A one-dimensional mixture of four Bose gases with contact repulsion

Spinless particles fill an infinite line, with ħ = 1, total density 1 and pair potentials λc δ(x − x′). We bound the ground-state energy per particle, E, at λ = 0.05, 0.1, 1 and 10.

Species | Density | Mass | c with A | c with B | c with C | c with D
A (boson) | 0.1 | 1 | 2 | 1 | 0 | 1
B (boson) | 0.4 | 1 | 1 | 4 | 1 | 1
C (boson) | 0.2 | 1 | 0 | 1 | 6 | 6
D (boson) | 0.3 | 1 | 1 | 1 | 6 | 8

Bounds on E and e(γ) are rounded outwards (lower ones down, upper ones up). Gaps come from the printed numbers.

A Lieb–Liniger gas of density n, inverse mass μ and coupling g has the energy density μn³e(γ)/2, with γ = g/(μn). Here e rises from γ at weak coupling to π²/3, and is enclosed from its integral equation, at the unrounded γ. The lowest state of any symmetry is bosonic, so this is a lower bound for any set of species that share μ and g. Split H into such pieces, where the μ's of those that hold a species add to at most its 1/mass, and the g's of those that hold a pair to at most its λc. The pieces' energies add to a lower bound.

λ | Piece | n | μ | g | γ | e(γ) ≥ | Energy
0.05 | BCD | 0.9 | 0.2 | 0.05 | 0.278 | 0.22061 | 0.016082
0.05 | AB | 0.5 | 0.31 | 0.05 | 0.323 | 0.25151 | 0.004873
0.05 | AD | 0.4 | 0.093 | 0.05 | 1.34 | 0.79697 | 0.002372
0.05 | CD | 0.5 | 0.64 | 0.25 | 0.781 | 0.52710 | 0.021084
0.05 | B | 0.4 | 0.49 | 0.1 | 0.510 | 0.37222 | 0.005836
0.05 | D | 0.3 | 0.067 | 0.05 | 2.49 | 1.2079 | 0.001093
So E ≥ 0.05134.
0.1 | BCD | 0.9 | 0.22 | 0.1 | 0.505 | 0.3690 | 0.02959
0.1 | AB | 0.5 | 0.32 | 0.1 | 0.625 | 0.4402 | 0.00880
0.1 | AD | 0.4 | 0.088 | 0.1 | 2.84 | 1.309 | 0.00369
0.1 | CD | 0.5 | 0.65 | 0.5 | 1.54 | 0.8778 | 0.03566
0.1 | B | 0.4 | 0.46 | 0.2 | 1.09 | 0.6809 | 0.01002
0.1 | D | 0.3 | 0.042 | 0.1 | 7.94 | 2.140 | 0.00121
So E ≥ 0.0889.
1 | BCD | 0.9 | 0.39 | 1 | 2.85 | 1.311 | 0.1864
1 | AB | 0.5 | 0.33 | 1 | 6.06 | 1.926 | 0.0397
1 | CD | 0.5 | 0.61 | 5 | 16.4 | 2.621 | 0.0999
1 | A | 0.1 | 0.67 | 1 | 14.9 | 2.569 | 0.0009
1 | B | 0.4 | 0.28 | 2 | 17.9 | 2.667 | 0.0239
So E ≥ 0.350. Unused coupling: AD 1, DD 2.
10 | BCD | 0.9 | 1 | 10 | 11.1 | 2.383 | 0.8686
10 | A | 0.1 | 1 | 20 | 200 | 3.225 | 0.0016
So E ≥ 0.870. Unused coupling: AB 10, AD 10, BB 30, CC 50, CD 50, DD 70.

From above, a group of species shares one Lieb–Liniger wavefunction, with μ averaged over its particles and g over its pairs. Groups that overlap are independent, and add the mean field λc n n′ for each two of their species. Separate domains divide the line; n is then the density inside one, and its energy is weighted by its share.

λ | Group | Domain (share) | n | μ | g | γ | e(γ) ≤ | Energy
0.05 | A | 1 (1) | 0.1 | 1 | 0.1 | 1.00 | 0.63923 | 0.000320
0.05 | B | 1 (1) | 0.4 | 1 | 0.2 | 0.500 | 0.36600 | 0.011712
0.05 | CD | 1 (1) | 0.5 | 1 | 0.336 | 0.672 | 0.46712 | 0.029195
Mean field adds 0.013500, so E ≤ 0.05473.
0.1 | A | 1 (1) | 0.1 | 1 | 0.2 | 2.00 | 1.051 | 0.00053
0.1 | B | 1 (1) | 0.4 | 1 | 0.4 | 1.00 | 0.6393 | 0.02046
0.1 | CD | 1 (1) | 0.5 | 1 | 0.672 | 1.34 | 0.7970 | 0.04981
Mean field adds 0.02700, so E ≤ 0.0978.
1 | A | 1 (0.28) | 5/14 | 1 | 2 | 5.60 | 1.863 | 0.0119
1 | C | 1 (0.28) | 5/7 | 1 | 6 | 8.40 | 2.184 | 0.1114
1 | B | 2 (0.72) | 5/9 | 1 | 4 | 7.20 | 2.065 | 0.1275
1 | D | 2 (0.72) | 5/12 | 1 | 8 | 19.2 | 2.705 | 0.0704
Mean field adds 0.1667, so E ≤ 0.488.
10 | A | 1 (0.23) | 10/23 | 1 | 20 | 46.0 | 3.0221 | 0.0286
10 | C | 1 (0.23) | 20/23 | 1 | 60 | 69.0 | 3.1074 | 0.2350
10 | BD | 2 (0.77) | 10/11 | 1 | 1600/49 | 35.9 | 2.9532 | 0.8542
So E ≤ 1.118.

Method | λ = 0.05 | λ = 0.1 | λ = 1 | λ = 10
E ≥, pieces of one species (0.03 s per λ) | 0.02617 | 0.0434 | 0.125 | 0.159
E ≥, pieces of up to two species (0.1 s) | 0.04886 | 0.0843 | 0.307 | 0.507
E ≥, pieces of up to three species (0.1 s) | 0.05134 | 0.0889 | 0.350 | 0.870
E ≥, pieces of up to four species (0.1 s) | 0.05134 | 0.0889 | 0.350 | 0.870
E ≤, all independent | 0.05768 | 0.1065 | 0.756 | 6.460
E ≤, one group | 0.06108 | 0.1139 | 0.661 | 1.440
E ≤, all apart | 0.10250 | 0.1852 | 0.865 | 1.511
E ≤, best grouping | 0.05473 | 0.0978 | 0.488 | 1.118
best gap/upper bound | 6.2% | 9.1% | 28% | 22%